Is the CCSD density matrix that of any state? Selenophene (C₄H₄Se) with C1–H1 and C2–H2 at 2.2 Å, (10e, 9o)

The model geometry is planar C2v, with these bond lengths in Å: C1–C2 1.42; C1–C4, C2–C3 1.36; C3–Se, C4–Se 1.85; C1–H1, C2–H2 1.08; C3–H3, C4–H4 1.08. Angles: C4–C1–C2 115°, H1–C1–C2 123°, H4–C4–C1 127°. From there C1–H1 and C2–H2 are set to 2.2 Å, the pieces moving rigidly. H is the Coulomb Hamiltonian of 10 electrons in the 9 natural orbitals of a ¹A₁ CASSCF/def2-SVP solution, with 26 inner orbitals (14 a₁, 1 a₂, 3 b₁, 8 b₂) kept full. This finite model is defined by its integrals in double precision, and its lower bounds say nothing about the continuum.

Orbitals (C2v labels; main atomic weights):
1 (b₁): π(C–Se); Se 4p 85%, C3/C4 2p 15%
2 (b₁): π(C–C); C1/C2 2p 74%, C3/C4 2p 22%
3 (a₂): π(C2–C3, C1–C4); C3/C4 2p 71%, C1/C2 2p 28%
4 (a₁): σ(C1–H1, C2–H2); C1/C2 2p 45%, H1/H2 1s 45%
5 (b₂): σ(C1–H1, C2–H2); H1/H2 1s 55%, C1/C2 2p 31%
6 (a₁): σ*(C1–H1, C2–H2); H1/H2 1s 55%, C1/C2 2p 34%
7 (b₂): σ*(C1–H1, C2–H2); H1/H2 1s 44%, C1/C2 2p 38%
8 (b₁): π*(C–C, C–Se); C3/C4 2p 62%, C1/C2 2p 26%
9 (a₂): π*(C–C); C1/C2 2p 71%, C3/C4 2p 28%

The determinant Φ with occupations |222220000⟩ lies at −2552.7932 hartree. E is H's lowest singlet eigenvalue, in millihartree (mEh) from there, and −E will be called the correlation energy. Which positivity conditions do the CCSD moments break, and does that take the CCSD energy below E?

Energy bounds are rounded outwards (lower ones down, upper ones up), and the Hartree–Fock, MP2, CCSD and CCSD(T) energies towards E. The bounds' gaps, and the percentages that follow, come from the printed numbers.

⟨H⟩ is linear in the one- and two-electron density matrices (the moments), so its minimum under conditions that every state obeys is a lower bound, here certified in interval arithmetic. The minimizing moments are called the optimum. With annihilators a, occupations n = a†a and their total N, ⟨B†B⟩ ≥ 0 for any linear combination B of monomials aa (D), a†a† (Q) or a†a (G). For aaa (T1) or a†aa (T2), the three-electron terms cancel in ⟨B†B + BB†⟩ ≥ 0. The moments are spin-invariant, and obey the sum rules ⟨X(N − 10)⟩ = ⟨XS_z⟩ = 0 for X = 1 or a†a.

Full CI (1,368 ¹A₁ functions) gives a state Ψ with the leading weights |222220000⟩ 0.657, |222111100⟩ 0.111, |222202000⟩ 0.043, |222022000⟩ 0.026, |222200200⟩ 0.026, |211220011⟩ 0.021. Ψ proves E ≤ −214.468 and is numerically exact, so a lower bound's gap to that is its own slack. MP2, CCSD (iterated from the CISD amplitudes) and CCSD(T) are floating-point values for the same H, on the restricted Hartree–Fock solution that Φ relaxes to. Its HOMO–LUMO gap is 0.38 hartree. In mEh from Φ, it lies at −0.495, MP2 at −120.968, CCSD at −213.200 and CCSD(T) at −214.409.

The CCSD moments are symmetrized matrix elements between its left (Λ) and right states. They obey the sum rules and give its energy, but since the two states differ, squares need not be positive. Like the optima, they are uncertified. In this selection, n with no arrow counts both spins, and S is an orbital's spin.
rounded mean of | Ψ | CCSD | DQG+T1+T2 | DQG
n₁ | 1.995 | 1.996 | 1.995 | 1.984
n₂ | 1.931 | 1.931 | 1.928 | 1.912
n₃ | 1.893 | 1.890 | 1.891 | 1.860
n₄ | 1.724 | 1.725 | 1.725 | 1.736
n₅ | 1.674 | 1.670 | 1.672 | 1.653
n₆ | 0.326 | 0.331 | 0.329 | 0.382
n₇ | 0.276 | 0.275 | 0.275 | 0.268
n₈ | 0.109 | 0.112 | 0.112 | 0.119
n₉ | 0.071 | 0.071 | 0.073 | 0.085
a†₆↑a†₆↓a₅↓a₅↑ | −0.205 | −0.221 | −0.206 | −0.239
a†₆↑a†₆↓a₄↓a₄↑ | −0.168 | −0.152 | −0.169 | −0.136
a†₇↑a†₇↓a₅↓a₅↑ | −0.167 | −0.151 | −0.167 | −0.159
S₆·S₇ | −0.090 | −0.106 | −0.090 | −0.088
S₈·S₉ | −0.018 | −0.018 | −0.018 | −0.008

An eigenvalue is the least value of a condition's mean square over B with coefficients of norm 1. For the CCSD moments:
condition | eigenvalue | its operator B
D | −0.0023 | 0.96 a₇↓a₇↑ + 0.17 a₄↓a₄↑ − 0.15 a₆↓a₆↑ + 0.13 a₅↓a₅↑ + …
Q | −0.0022 | 0.96 a†₄↑a†₄↓ + 0.17 a†₇↑a†₇↓ − 0.16 a†₅↑a†₅↓ + 0.13 a†₆↑a†₆↓ + …
G | −0.0027 | 0.63 a†₄↑a₇↑ + 0.63 a†₄↓a₇↓ − 0.23 a†₂↑a₉↑ − 0.23 a†₂↓a₉↓ + 0.14 a†₇↑a₄↑ + …
T1 | −0.00090 | 0.67 a₈↓a₆↑a₁↑ − 0.66 a₈↑a₆↓a₁↑ − 0.19 a₉↓a₇↑a₁↑ + 0.17 a₉↑a₇↓a₁↑ − 0.11 a₉↑a₆↓a₃↑ + …
T2 | −0.018 | 0.32 n₆↓a₅↑ + 0.31 n₇↑a₅↑ + 0.31 n₆↑a₅↑ − 0.30 a†₅↓a₆↓a₆↑ + 0.29 n₇↓a₅↑ + …

CCSD violates D, for example on orbitals 4, 5 [σ(C1–H1, C2–H2)] and 7 [σ*(C1–H1, C2–H2)]. Take B₁ = a₄↓a₄↑, B₂ = a₅↓a₅↑ and B₃ = a₇↓a₇↑.
rounded mean of | Ψ | CCSD
B₁†B₁ = n₄↑n₄↓ | 0.7964 | 0.7852
B₂†B₂ = n₅↑n₅↓ | 0.7711 | 0.7572
B₃†B₃ = n₇↑n₇↓ | 0.0718 | 0.0600
B₁†B₂ = a†₄↑a†₄↓a₅↓a₅↑ | 0.0610 | 0.0712
B₁†B₃ = a†₄↑a†₄↓a₇↓a₇↑ | −0.1559 | −0.1726
B₂†B₃ = a†₅↑a†₅↓a₇↓a₇↑ | −0.1673 | −0.1509
For B = B₁ + B₂ + 5B₃, the last column gives ⟨B†B⟩ = 0.7852 + 0.7572 + 25×0.0600 + 2×0.0712 − 10×0.1726 − 10×0.1509 = −0.0502, against 0.2525 in Ψ.

CCSD violates Q, for example on orbitals 4 [σ(C1–H1, C2–H2)] and 6, 7 [σ*(C1–H1, C2–H2)]. Take B₁ = a†₇↑a†₇↓, B₂ = a†₆↑a†₆↓ and B₃ = a†₄↑a†₄↓.
rounded mean of | Ψ | CCSD
B₁†B₁ = (1−n₇↑)(1−n₇↓) = 1 − n₇↑ − n₇↓ + n₇↑n₇↓ | 0.7963 | 0.7855
B₂†B₂ = (1−n₆↑)(1−n₆↓) = 1 − n₆↑ − n₆↓ + n₆↑n₆↓ | 0.7711 | 0.7569
B₃†B₃ = (1−n₄↑)(1−n₄↓) = 1 − n₄↑ − n₄↓ + n₄↑n₄↓ | 0.0720 | 0.0605
B₁†B₂ = a₇↓a₇↑a†₆↑a†₆↓ = a†₆↑a†₆↓a₇↓a₇↑ | 0.0609 | 0.0711
B₁†B₃ = a₇↓a₇↑a†₄↑a†₄↓ = a†₄↑a†₄↓a₇↓a₇↑ | −0.1559 | −0.1726
B₂†B₃ = a₆↓a₆↑a†₄↑a†₄↓ = a†₄↑a†₄↓a₆↓a₆↑ | −0.1684 | −0.1521
For B = B₁ + B₂ + 5B₃, the last column gives ⟨B†B⟩ = 0.7855 + 0.7569 + 25×0.0605 + 2×0.0711 − 10×0.1726 − 10×0.1521 = −0.0499, against 0.2462 in Ψ.

CCSD violates G, for example on orbitals 4, 5 [σ(C1–H1, C2–H2)] and 6, 7 [σ*(C1–H1, C2–H2)]. Take B₁ = a†₇↑a₄↓, B₂ = a†₅↑a₆↓ and B₃ = a†₄↑a₇↓.
rounded mean of | Ψ | CCSD
B₁†B₁ = n₄↓(1−n₇↑) = n₄↓ − n₄↓n₇↑ | 0.80192 | 0.79906
B₂†B₂ = (1−n₅↑)n₆↓ = n₆↓ − n₅↑n₆↓ | 0.10333 | 0.10173
B₃†B₃ = (1−n₄↑)n₇↓ = n₇↓ − n₄↑n₇↓ | 0.07750 | 0.07397
B₁†B₂ = a†₄↓a₇↑a†₅↑a₆↓ = −a†₄↓a†₅↑a₇↑a₆↓ | −0.18004 | −0.18253
B₁†B₃ = a†₄↓a₇↑a†₄↑a₇↓ = −a†₄↑a†₄↓a₇↓a₇↑ | 0.15590 | 0.17264
B₂†B₃ = a†₆↓a₅↑a†₄↑a₇↓ = −a†₄↑a†₆↓a₇↓a₅↑ | −0.06693 | −0.08671
For B = B₁ − 16B₂ − 21B₃, the last column gives ⟨B†B⟩ = 0.79906 + 256×0.10173 + 441×0.07397 + 32×0.18253 − 42×0.17264 − 672×0.08671 = −0.21633, against 15.66842 in Ψ.

CCSD violates T1, for example on orbitals 1 [π(C–Se)], 4, 5 [σ(C1–H1, C2–H2)] and 7 [σ*(C1–H1, C2–H2)]. Take B₁ = a₄↓a₄↑a₁↑, B₂ = a₅↓a₅↑a₁↑ and B₃ = a₇↓a₇↑a₁↑ (braces are anticommutators).
rounded mean of | Ψ | CCSD
{B₁†, B₁} = n₁↑n₄↑n₄↓ + (1−n₁↑)(1−n₄↑)(1−n₄↓) = 1 − n₁↑ − n₄↑ − n₄↓ + n₁↑n₄↑ + n₁↑n₄↓ + n₄↑n₄↓ | 0.79478 | 0.78339
{B₂†, B₂} = n₁↑n₅↑n₅↓ + (1−n₁↑)(1−n₅↑)(1−n₅↓) | 0.76966 | 0.75535
{B₃†, B₃} = n₁↑n₇↑n₇↓ + (1−n₁↑)(1−n₇↑)(1−n₇↓) | 0.07335 | 0.06187
{B₁†, B₂} = [n₁↑ + (1−n₁↑)]a†₄↑a†₄↓a₅↓a₅↑ = a†₄↑a†₄↓a₅↓a₅↑ | 0.06102 | 0.07122
{B₁†, B₃} = [n₁↑ + (1−n₁↑)]a†₄↑a†₄↓a₇↓a₇↑ = a†₄↑a†₄↓a₇↓a₇↑ | −0.15590 | −0.17264
{B₂†, B₃} = [n₁↑ + (1−n₁↑)]a†₅↑a†₅↓a₇↓a₇↑ = a†₅↑a†₅↓a₇↓a₇↑ | −0.16733 | −0.15088
For B = 4B₁ + 4B₂ + 21B₃, the last column gives ⟨B†B + BB†⟩ = 16×0.78339 + 16×0.75535 + 441×0.06187 + 32×0.07122 − 168×0.17264 − 168×0.15088 = −0.16781, against 5.02839 in Ψ.

CCSD violates T2, for example on orbitals 1 [π(C–Se)], 2 [π(C–C)], 3 [π(C2–C3, C1–C4)], 5 [σ(C1–H1, C2–H2)], 6, 7 [σ*(C1–H1, C2–H2)] and 8 [π*(C–C, C–Se)]. Take B₁ = a†₇↑a₂↑a₁↑, B₂ = a†₆↓a₃↓a₁↑, B₃ = a†₆↑a₃↑a₁↑ and B₄ = a†₅↓a₈↓a₁↑.
rounded mean of | Ψ | CCSD
{B₁†, B₁} = n₁↑n₂↑(1−n₇↑) + (1−n₁↑)(1−n₂↑)n₇↑ = n₇↑ + n₁↑n₂↑ − n₁↑n₇↑ − n₂↑n₇↑ | 0.83183 | 0.82787
{B₂†, B₂} = n₁↑n₃↓(1−n₆↓) + (1−n₁↑)(1−n₃↓)n₆↓ | 0.79228 | 0.78071
{B₃†, B₃} = n₁↑n₃↑(1−n₆↑) + (1−n₁↑)(1−n₃↑)n₆↑ | 0.79202 | 0.78042
{B₄†, B₄} = n₁↑(1−n₅↓)n₈↓ + (1−n₁↑)n₅↓(1−n₈↓) | 0.01043 | 0.00275
{B₁†, B₂} = −[n₁↑ + (1−n₁↑)]a†₂↑a†₆↓a₇↑a₃↓ = −a†₂↑a†₆↓a₇↑a₃↓ | 0.00012 | 0.00032
{B₁†, B₃} = −[n₁↑ + (1−n₁↑)]a†₂↑a†₆↑a₇↑a₃↑ = −a†₂↑a†₆↑a₇↑a₃↑ | 0.00113 | 0.00148
{B₁†, B₄} = [n₁↑ + (1−n₁↑)]a†₂↑a†₅↓a₈↓a₇↑ = a†₂↑a†₅↓a₈↓a₇↑ | −0.02071 | −0.01844
{B₂†, B₃} = −[n₁↑ + (1−n₁↑)]a†₃↓a†₆↑a₆↓a₃↑ = −a†₃↓a†₆↑a₆↓a₃↑ | 0.00062 | 0.00139
{B₂†, B₄} = [n₁↑ + (1−n₁↑)]a†₃↓a†₅↓a₈↓a₆↓ = a†₃↓a†₅↓a₈↓a₆↓ | −0.01230 | −0.01796
{B₃†, B₄} = [n₁↑ + (1−n₁↑)]a†₃↑a†₅↓a₈↓a₆↑ = a†₃↑a†₅↓a₈↓a₆↑ | −0.02828 | −0.03923
For B = B₁ + B₂ + 2B₃ + 40B₄, the last column gives ⟨B†B + BB†⟩ = 0.82787 + 0.78071 + 4×0.78042 + 1600×0.00275 + 2×0.00032 + 4×0.00148 − 80×0.01844 + 4×0.00139 − 80×0.01796 − 160×0.03923 = −0.04642, against 14.32183 in Ψ.

The lower bounds L are:
conditions | L | gap over −E | seconds
DQ | −1477.293 | 589% | 0.2
DQG | −232.290 | 8.3% | 0.2
DQG+T1 | −222.081 | 3.5% | 0.6
DQG+T1+T2 | −215.389 | 0.43% | 4.7
Each comes with an identity ⟨H⟩ − L = a sum of squares, which holds for any moments that obey the sum rules. Split by condition, the certificates found give, in mEh:
certificate | moments | D | Q | G | T1 | T2 | rounding | ⟨H⟩ − L
DQ | Ψ | 361.471 | 901.352 | – | – | – | 0.002 | 1262.825
DQ | CCSD | 362.190 | 901.903 | – | – | – | 0.000 | 1264.093
DQG | Ψ | 3.123 | 1.713 | 12.984 | – | – | 0.002 | 17.822
DQG | CCSD | 2.907 | 1.593 | 14.590 | – | – | 0.000 | 19.090
DQG+T1 | Ψ | 0.235 | 0.416 | 2.969 | 3.992 | – | 0.001 | 7.613
DQG+T1 | CCSD | 0.087 | 0.234 | 4.300 | 4.261 | – | −0.001 | 8.881
DQG+T1+T2 | Ψ | 0.010 | 0.033 | 0.212 | 0.041 | 0.624 | 0.001 | 0.921
DQG+T1+T2 | CCSD | 0.019 | −0.020 | 0.795 | 0.054 | 1.341 | 0.000 | 2.189

CCSD is at least 1.268 mEh above E (about 0.59% of −E), although no state has its moments. CCSD(T) is at least 0.059 mEh above E (about 0.028% of −E). MP2 is at least 93.500 mEh above E (about 44% of −E).